The spectral gap from a supersymmetric partner

(a) On the line let W = x³/4 + 3x + 3 and H₋ = −d²/dx² + W² − W′. Bound the gap Δ above its ground state.
(b) As in (a), with W = 3x³/2 + 3x + 3.
(c) As in (a), with W = 2x³ + 3x + 3.

Bounds are rounded outwards (lower ones down, upper ones up). Percentages come from the rounded numbers as printed.

(a) With Q = d/dx + W, H₋ = Q†Q annihilates the normalizable exp(−∫W). QQ† has the same spectrum without that zero, so Δ is the lowest level of H = QQ† = −d²/dx² + V, with V = W² + W′. Here V = x⁶/16 + 3x⁴/2 + 3x³/2 + 39x²/4 + 18x + 12.

As H = H₋ + 2W′ and
  2W′ − 6 = 3x²/2 ≥ 0
the Bakry–Émery bound is Δ ≥ 6.

For real w(x), integrating ‖ψ′ + wψ‖² by parts gives H = A†A + U, with A = d/dx + w and U = V + w′ − w². As A†A ≥ 0, Δ ≥ inf U, and a number lies under U if the difference can be written with no negative term.

With w = bx + a, U = x⁶/16 + 3x⁴/2 + 3x³/2 + (39/4 − b²)x² + (18 − 2ab)x − a² + b + 12, and inf U is largest near a = 2.83 and b = 3.31. For w = 33x/10 + 14/5,
  w′ = 33/10 and w² = 1089x²/100 + 462x/25 + 196/25
  U = x⁶/16 + 3x⁴/2 + 3x³/2 − 57x²/50 − 12x/25 + 373/50
  U − 273/40 = (x + 1)²[(1/16)x²(x − 1)² + (13/8)(x − 7/13)² + 213/1300] + 3x²/80 ≥ 0
so Δ ≥ 273/40 = 6.825.

No orthogonality is needed for an upper bound on the partner. Take ψ = φ = e^(−15(x + 4/5)²/8), so that ψ′/φ = −15x/4 − 3. Averaging over the normalized φ², x is Gaussian with mean −4/5 and variance 2/15, so ⟨x⟩ = −4/5, ⟨x²⟩ = 58/75, ⟨x³⟩ = −104/125, ⟨x⁴⟩ = 1828/1875 and ⟨x⁶⟩ = 229064/140625. Then
  kinetic = ⟨225x²/16 + 45x/2 + 9⟩ = 87/8 − 18 + 9 = 15/8
  potential = ⟨x⁶/16 + 3x⁴/2 + 3x³/2 + 39x²/4 + 18x + 12⟩ = 28633/281250 + 914/625 − 156/125 + 377/50 − 72/5 + 12 = 767279/140625
and Δ ≤ 15/8 + 767279/140625 < 7.332.

So 6.825 ≤ Δ ≤ 7.332, a gap of 6.9% of Δ itself. Numerically (uncertified) Δ ≈ 7.3156. On the same scale the lower bounds 6.000 and 6.825 miss it by 18% and 6.7%, and the upper by 0.22%.

(b) Here V = 9x⁶/4 + 9x⁴ + 9x³ + 27x²/2 + 18x + 12.

As H = H₋ + 2W′ and
  2W′ − 6 = 9x² ≥ 0
the Bakry–Émery bound is Δ ≥ 6.

With w = ax², U = 9x⁶/4 + (9 − a²)x⁴ + 9x³ + 27x²/2 + (2a + 18)x + 12, and inf U is largest near a = −2.45. For w = −2x²,
  w′ = −4x and w² = 4x⁴
  U = 9x⁶/4 + 5x⁴ + 9x³ + 27x²/2 + 14x + 12
  U − 57/8 = 9x⁶/4 + 5x⁴ + 9x³ + 27x²/2 + 14x + 39/8 = (392/39)(x + 39/56)² + x²(x + 2/3)²[(9/4)(x − 2/3)² + 27/4] + x⁴/4 + x²/234 ≥ 0
so Δ ≥ 57/8 > 7.12.

With w = bx² + a, U = 9x⁶/4 + (9 − b²)x⁴ + 9x³ + (27/2 − 2ab)x² + (2b + 18)x + 12 − a², and inf U is largest near a = 0.939 and b = −3.68. For w = 5/6 − 7x²/2,
  w′ = −7x and w² = 49x⁴/4 − 35x²/6 + 25/36
  U = 9x⁶/4 − 13x⁴/4 + 9x³ + 58x²/3 + 11x + 407/36
  U − 10657/1152 = (x + 1/2)²[(9/4)(x² − x/2 − 7/5)² + (167/40)(x + 319/334)² + 11/33400] + 73x²/192 ≥ 0
so Δ ≥ 10657/1152 > 9.25.

Take ψ = φ = e^(−5(x + 1/2)²/2), so that ψ′/φ = −5x − 5/2. Averaging over the normalized φ², x is Gaussian with mean −1/2 and variance 1/10, so ⟨x⟩ = −1/2, ⟨x²⟩ = 7/20, ⟨x³⟩ = −11/40, ⟨x⁴⟩ = 97/400 and ⟨x⁶⟩ = 379/1600. Then
  kinetic = ⟨25x² + 25x + 25/4⟩ = 35/4 − 25/2 + 25/4 = 5/2
  potential = ⟨9x⁶/4 + 9x⁴ + 9x³ + 27x²/2 + 18x + 12⟩ = 3411/6400 + 873/400 − 99/40 + 189/40 − 9 + 12 = 50979/6400
and Δ ≤ 5/2 + 50979/6400 = 66979/6400 < 10.47.

So 9.25 ≤ Δ ≤ 10.47, a gap of 12% of Δ itself. Numerically (uncertified) Δ ≈ 10.369. On the same scale the lower bounds 6.00, 7.12 and 9.25 miss it by 42%, 31% and 11%, and the upper by 0.97%.

(c) Here V = 4x⁶ + 12x⁴ + 12x³ + 15x² + 18x + 12.

As H = H₋ + 2W′ and
  2W′ − 6 = 12x² ≥ 0
the Bakry–Émery bound is Δ ≥ 6.

With w = ax², U = 4x⁶ + (12 − a²)x⁴ + 12x³ + 15x² + (2a + 18)x + 12, and inf U is largest near a = −2.92. For w = −3x²,
  w′ = −6x and w² = 9x⁴
  U = 4x⁶ + 3x⁴ + 12x³ + 15x² + 12x + 12
  U − 2025/256 = 4x⁶ + 3x⁴ + 12x³ + 15x² + 12x + 1047/256 = (3072/349)(x + 349/512)² + 4x²(x² − 1/2)² + 7x²(x + 6/7)² + 134x²/2443 ≥ 0
so Δ ≥ 2025/256 > 7.91.

With w = bx² + a, U = 4x⁶ + (12 − b²)x⁴ + 12x³ + (15 − 2ab)x² + (2b + 18)x + 12 − a², and inf U is largest near a = 0.847 and b = −4.22. For w = 4/5 − 4x²,
  w′ = −8x and w² = 16x⁴ − 32x²/5 + 16/25
  U = 4x⁶ − 4x⁴ + 12x³ + 107x²/5 + 10x + 284/25
  U − 49/5 = 4x⁶ − 4x⁴ + 12x³ + 107x²/5 + 10x + 39/25 = (x + 1/3)²[(x + 1)²[4(x − 4/3)² + 32/9] + 4(x + 23/54)² + 2953/3645] + (1/9)(x + 61/45)² ≥ 0
so Δ ≥ 49/5 = 9.8.

Take ψ = φ = e^(−3(x + 1/2)²), so that ψ′/φ = −6x − 3. Averaging over the normalized φ², x is Gaussian with mean −1/2 and variance 1/12, so ⟨x⟩ = −1/2, ⟨x²⟩ = 1/3, ⟨x³⟩ = −1/4, ⟨x⁴⟩ = 5/24 and ⟨x⁶⟩ = 13/72. Then
  kinetic = ⟨36x² + 36x + 9⟩ = 12 − 18 + 9 = 3
  potential = ⟨4x⁶ + 12x⁴ + 12x³ + 15x² + 18x + 12⟩ = 13/18 + 5/2 − 3 + 5 − 9 + 12 = 74/9
and Δ ≤ 3 + 74/9 = 101/9 < 11.23.

So 9.80 ≤ Δ ≤ 11.23, a gap of 13% of Δ itself. Numerically (uncertified) Δ ≈ 11.095. On the same scale the lower bounds 6.00, 7.91 and 9.80 miss it by 46%, 29% and 12%, and the upper by 1.2%.